Completing the square for HeH₄⁵⁺ as a piece of the body-centred cubic lattice

Nuclei 1–5, of charges 1, 1, 2, 1, 1, are fixed at (0,0,1), (0,2,1), (1,1,0), (2,0,1) and (2,2,1), in units of 1.5/√3. An electron in ℝ³, at distances r₁, …, r₅ from them, has H = −½Δ − 1/r₁ − 1/r₂ − 2/r₃ − 1/r₄ − 1/r₅ in atomic units. We bound its ground energy E from below by an inequality that holds point by point.

Bounds are rounded outwards (lower ones down, upper ones up). Gaps, and the percentages of them closed, come from the printed numbers.

For any real vector field F, ‖∇ψ + Fψ‖² ≥ 0 shows that E is at least the infimum of W = V + ½div F − ½|F|², V being H's potential. With unit vectors uᵢ pointing away from the nuclei, div uᵢ = 2/rᵢ. So F = u₁ + u₂ + 2u₃ + u₄ + u₅ cancels V exactly, but reaches |F| = 6 far away and proves only E ≥ −18.

The point group C₄v makes the sites within {1,2,4,5} equivalent. The distances are
site | to 1 | to 2 | to 3 | to 4 | to 5
1 | 0 | 1.73 | 1.5 | 1.73 | 2.45
3 | 1.5 | 1.5 | 0 | 1.5 | 1.5

Keep those cusps but let F = Σ fᵢuᵢ weaken with tᵢ = rᵢ/(rᵢ + 1.5). Then V + ½div F = Σ [(fᵢ − Zᵢ)/rᵢ + ½uᵢ·∇fᵢ], Zᵢ being the charges. Tuning the coefficients, and then searching among round ones nearby, gives
f₁ = 1 − 1.8t₁ − 4.4t₁² + 4.2t₁(t₂+t₄) + 0.9t₁t₃ − 4.1t₁t₅,
f₃ = 2 − 3.2t₃ − 3.4t₃² + 1.9t₃(t₁+t₂+t₄+t₅),
and the others by symmetry. Far away every t is 1, so Σ fᵢ = 4×0 + 3 = 3 and W = −4.5. At some nearer points, in floating point, with W from the two rounded columns before it:
point | all tᵢ | all fᵢ | V + ½div F | ½F² | W
centroid | 0.45 0.45 0.32 0.45 0.45 | 0.29 0.29 1.73 0.29 0.29 | −3.710 | 1.232 | −4.942
midway 1–3 | 0.33 0.49 0.33 0.49 0.56 | 0.62 0.06 1.74 0.06 0.33 | −3.536 | 0.968 | −4.504
midway 1–2 | 0.37 0.37 0.45 0.56 0.56 | 0.48 0.48 1.46 0.17 0.17 | −3.441 | 1.432 | −4.873
midway 1–5 | 0.45 0.45 0.37 0.45 0.45 | 0.32 0.32 1.62 0.32 0.32 | −3.631 | 1.318 | −4.949
1.5 beyond 1, seen from the centroid | 0.50 0.67 0.66 0.67 0.72 | 0.61 −0.14 1.61 −0.14 0.38 | −1.364 | 2.688 | −4.052
At a nucleus W stays finite, but can depend on the direction of approach: −3.83 ± 0.81 at 1 and −4.54 at 3. The lowest value that a search finds is −4.952, at the distances 1.2, 1.2, 1.0, 1.2, 1.2 from the nuclei. Points prove nothing between them, so interval arithmetic covers space, up to symmetry, with about 50000 boxes, and proves W ≥ −4.96 in all of them and beyond. Hence E ≥ −4.96.

W is concave in the coefficients, so tuning them is a convex problem. The proved floors below come from unrounded coefficients, tuned with a penalty on their size and a margin far away to spare boxes; the last column is the optimum without those, on sample points and uncertified. If ten million boxes give no proof, the penalty is raised, and the table counts only the last try. Gaps are measured from the top of −4.7585 ≤ E ≤ −4.7526, which 18 Sturmian shells give in 6.0 s.
terms in fᵢ | coefficients | E ≥ | gap/(−E) | boxes | time | optimum
tᵢ | 2 | −6.8 | 43% | 2000 | 0.5 s | −6.77
up to tᵢ² | 4 | −6.62 | 39% | 2000 | 0.2 s | −6.55
up to tᵢ⁴ | 8 | −5.2 | 9.4% | 30000 | 0.4 s | −5.18
up to tᵢ², tᵢtⱼ | 8 | −4.95 | 4.2% | 60000 | 0.7 s | −4.93
up to tᵢ³, tᵢtⱼ | 10 | −4.88 | 2.7% | 200000 | 1.6 s | −4.87
up to tᵢ⁴, tᵢtⱼ, tᵢ²tⱼ, tᵢtⱼ² | 20 | −4.782 | 0.62% | 900000 | 4.1 s | −4.781

From the optimum −6.55, two more powers of tᵢ close 76% of the gap, and the products tᵢtⱼ instead close 90%. Leaving out one product and its symmetric partners lowers the optimum −4.93 to −5.28 for t₁t₃ (1.5 apart), −4.99 for t₁t₅ (2.45 apart) and −4.98 for t₁t₂ (1.73 apart).